Barta bounds for the 2pσ level of BLi⁷⁺ at R = 1

An electron in ℝ³ has H = −½Δ − 5/r_A − 3/r_B in atomic units, with A and B fixed 1 apart. With ξ = r_A+r_B and η = r_B−r_A, 2pσ is f(ξ)g(η), where f has no node and g has one node. We enclose its energy E without any integral.

Bounds are rounded outwards (lower ones down, upper ones up). Gaps come from the printed bounds.

For E = −2p², 2r_Ar_B(H−E) acts on fg as the sum of
X = −(ξ²−1)∂² − 2ξ∂ + p²(ξ²−1) − 8ξ and Y = −(1−η²)∂² + 2η∂ + p²(1−η²) − 2η.
X's lowest eigenvalue α and Y's second β grow with p and cancel at 2pσ, so α + β ≥ 0 at some p proves E ≥ −2p². Barta's inequality, applied between the nodes, keeps them within the ranges of Xf/f and Yg/g for trial functions with the right numbers of nodes. These ratios have poles unless Xf and Yg vanish at the nodes.

From below, take p = 2.19, t = (ξ−1)/(ξ+1) in [0,1), and f = (ξ+1)^(0.83) e^(−2.19ξ)h(t). Then Xf/f has the term (4.38×1.83 − 8)ξ ≥ 0.0154, and the rest is −4.465 − 0.689t − [t(1−t)²h″ + (1 − 9.1t − 0.66t²)h′]/h. Put h = exp(∫v dt) with v = 0.07. That makes the rest
−4.535 − 0.057t + 0.056t² − 0.005t³,
whose turning and end values are −4.535 at t = 0, −4.551 at 0.55 and −4.541 at 1. Adding the ξ term's 0.0154, α ≥ −4.54.
Put g = (η−0.56)exp(∫v dη) with v = ℓ + (η−0.56)(0.93 − 0.05η), where ℓ ≈ 0.816 has the least degree that makes Yg vanish at 0.56. Then Yg/g = 4.796 − 2η − 4.796η² − (1−η²)(1.045 + 0.465η + 0.888η² − 0.096η³ + 0.003η⁴) + 2η(0.295 + 0.958η − 0.05η²) − (−1.054 − 1.732η − 1.86η² + 0.1η³), the last bracket coming from differentiating the factor (η−0.56). That is
4.805 − 0.144η − 0.863η² + 0.361η³ + 0.886η⁴ − 0.096η⁵ + 0.003η⁶,
whose turning and end values are 4.708 at η = −1, 4.576 at −0.78, 4.811 at −0.08, 4.592 at 0.63 and 4.952 at 1. So β ≥ 4.57, α + β ≥ 0.03, and E ≥ −2(2.19)² ≥ −9.60. Here and below, coefficients are shown rounded, but each step and value uses the exact ones.

From above, take p = 2.14, and f = (ξ+1)^(0.86) e^(−2.14ξ)h(t). Then Xf/f has the term (4.28×1.86 − 8)ξ ≤ −0.0392, and the rest is −4.541 − 0.740t − [t(1−t)²h″ + (1 − 8.84t − 0.72t²)h′]/h. Put h = exp(∫v dt) with v = 0.08. That makes the rest
−4.621 − 0.039t + 0.070t² − 0.006t³,
whose turning and end values are −4.621 at t = 0, −4.626 at 0.29 and −4.596 at 1. Adding the ξ term's −0.0392, α ≤ −4.63.
Put g = (η−0.52)exp(∫v dη) with v = ℓ + (η−0.52)(0.96 + 0.06η), where ℓ ≈ 0.713 has the least degree that makes Yg vanish at 0.52. Then Yg/g = 4.580 − 2η − 4.580η² − (1−η²)(0.974 + 0.517η + 0.888η² + 0.111η³ + 0.004η⁴) + 2η(0.214 + 0.929η + 0.06η²) − (−0.821 − 1.305η − 1.92η² − 0.12η³)
= 4.426 − 0.784η − 0.716η² + 0.645η³ + 0.885η⁴ + 0.111η⁵ + 0.004η⁶,
whose turning and end values are 4.626 at η = −1, 4.592 at −0.81, 4.611 at −0.49, 3.960 at 0.62 and 4.571 at 1. So β ≤ 4.63, α + β ≤ 0, and E ≤ −2(2.14)² ≤ −9.15.

At p = 2.19, α's floor −4.54 becomes −5.14 without the coefficient 0.07. At p = 2.19, β's floor 4.57 becomes 4.16 with the node 0.56 at 0.51, 4.43 with the node 0.56 at 0.61, 1.80 without the coefficient 0.93 and 4.53 without the coefficient −0.05. Without (ξ+1)^(0.83), Xf/f would fall like −3.62ξ and give no bound.

Tuning p, the nodes and the polynomials in the two exponents, of the listed degrees in t and η, gives these bounds on E. It starts from a fit to the finite-difference results below. The slack is how far the floors lie under α and β at the true p.
degrees | lower | upper | gap/(−E) | slack under α, β | time
0, 1 | −18.2 | −6.7 | 123% | 0.6, 2 | 30 ms
0, 2 | −10.5 | −9.0 | 16% | 0.6, 0.09 | 40 ms
1, 3 | −9.50 | −9.25 | 2.7% | 0.0005, 0.08 | 60 ms
1, 4 | −9.359 | −9.333 | 0.28% | 0.0005, 0.005 | 70 ms
2, 5 | −9.358 | −9.342 | 0.17% | 3×10⁻⁵, 0.005 | 80 ms
3, 7 | −9.34902 | −9.34808 | 0.010% | <10⁻⁶, 0.0002 | 80 ms
4, 9 | −9.348651 | −9.348589 | 0.00066% | <10⁻⁶, 2×10⁻⁵ | 0.1 s

Finite differences, uncertified, give E ≈ −9.34862 and α = −β ≈ −4.606, with g vanishing at η ≈ 0.547.